A moment hierarchy for spins 1/2 on a Möbius ladder with 11 rungs

All 22 sites have spin s = 1/2. H = Σ J Sᵢ·Sⱼ over 33 bonds:
J = 1 on the path 1–2–…–22, 1–12, 1–22, 2–13, 3–14, 4–15, 5–16, 6–17, 7–18, 8–19, 9–20, 10–21, 11–22
It has 4,194,304 states and 44 site symmetries. Enclose its ground-state energy E₀.

Bounds are rounded outwards (lower ones down, upper ones up). Gaps and percentages come from the printed bounds.

Luttinger–Tisza. The matrix J has det(x − J) = (x + 3)(x − 3)(x⁵ + 4x⁴ + 2x³ − 5x² − 2x + 1)²(x⁵ − 4x⁴ + 2x³ + 5x² − 2x − 1)². Its lowest eigenvalue is −3, so J + μ ⪰ 0 for μ = 3. Then H + ½Σ μSᵢ² is a sum of squares, and E₀ ≥ −½Σ μ s(s+1) = −½(22×3×0.75) ≥ −24.750. With s² instead, unentangled states have ⟨H⟩ ≥ −8.250.

Or split H into solvable pieces and their symmetry images, and add up the minima. S(A) sums the spins on the sites A:
  0.5 S₁·S(2,12,22) ≥ −0.5×(1/2)×(3/2 + 1) = −0.625 [22 images]
Pairs in several pieces get their full J: 2×0.5 = 1 on 1–2, 1–12 (and pairs equivalent by symmetry). So E₀ ≥ −22×0.625 = −13.75. Luttinger–Tisza's optimum would make 0.5 S₁·S(2,12,22) ≈ −1.12, below its minimum.

Singlets on 1–22, 2–13, 3–14, 4–15, 5–16, 6–17, 7–18, 8–19, 9–20, 10–21, 11–12 give E₀ ≤ −11×0.75 = −8.25.

Matrix-product states of spin 0 keeping 10, 30 and 100 multiplets (1 s) certify E₀ ≤ −12.713, −12.727 and −12.728. From below, minimize ⟨H⟩ over moments that obey ⟨O†O⟩ ≥ 0 for O in a growing span of operators, and two commutator conditions that any ground state meets. Quadratics are Sᵢ·Sⱼ, Sᵢ×Sⱼ and the symmetric traceless tensors SᵢᵃSⱼᵇ. Gaps are relative to the best trial energy, −12.728:
  the identity and the 22 spins, which is Luttinger–Tisza with the best μ (11 moments, <0.1 s): E₀ ≥ −24.750, gap 94%
  + quadratics on the 33 bonds (68 moments, <0.1 s): E₀ ≥ −13.200, gap 3.7%
  + quadratics on 77 pairs within distance 2 (216 moments, 0.2 s): E₀ ≥ −13.080, gap 2.8%
  + quadratics on all 231 pairs (591 moments, 1 s): E₀ ≥ −12.863, gap 1.1%
  + ⟨[H, Sᵢ·Sⱼ×Sₖ]⟩ = 0 (591 moments, 1 s): E₀ ≥ −12.855, gap 1.0%
  + ⟨[O†, [H, O]]⟩ ≥ 0 (591 moments, 4 s): E₀ ≥ −12.802, gap 0.58%
  + Sᵢ(Sⱼ·Sₖ) and Sᵢ·Sⱼ×Sₖ on connected sites (1197 moments, 7 s): E₀ ≥ −12.749, gap 0.16%
So −0.5795 ≤ E₀/22 ≤ −0.5785. Entanglement gains at least −8.25 + 12.728 = 4.478, and the enclosure's width, 0.021, is 0.47% of that.

The quadratics gain 11.887 in reaching −12.863. That bound falls to −12.989 (1% of the gain lost) without Sᵢ·Sⱼ, falls to −12.926 (under 1% of the gain lost) without Sᵢ×Sⱼ and falls to −12.872 (under 1% of the gain lost) without the tensors.

Uncertified mean ⟨Sᵢ·Sⱼ⟩ in the last relaxation (trial state in brackets), for 187 of the 231 pairs:
  distance 1: −0.354 (−0.353) on 22 pairs like 1–2, −0.451 (−0.452) on 11 pairs like 1–12
  distance 2: 0.149 (0.146) on 22 pairs like 1–3, 0.214 (0.213) on 22 pairs like 1–11
  distance 3: −0.104 (−0.100) on 22 pairs like 1–4, −0.151 (−0.147) on 22 pairs like 1–10
  distance 4: 0.078 (0.070) on 22 pairs like 1–5
  distance 5: −0.068 (−0.061) on 22 pairs like 1–6
  distance 6: 0.067 (0.060) on 22 pairs like 1–7
The pieces' gap of 8.0% arises as the trial state's unrounded correlations give 0.5 S₁·S(2,12,22) ≈ −0.58 against −0.625.

With ⟨H⟩ at most the trial energy, quadratics and commutators certify that in any ground state ⟨Sᵢ·Sⱼ⟩, averaged over the 22 pairs like 1–2, is in [−0.377, −0.342], below the unentangled limit −0.25. Likewise S(S+1) ≤ 0.7, so the total spin is 0. As no loop is frustrated, Lieb–Mattis agrees.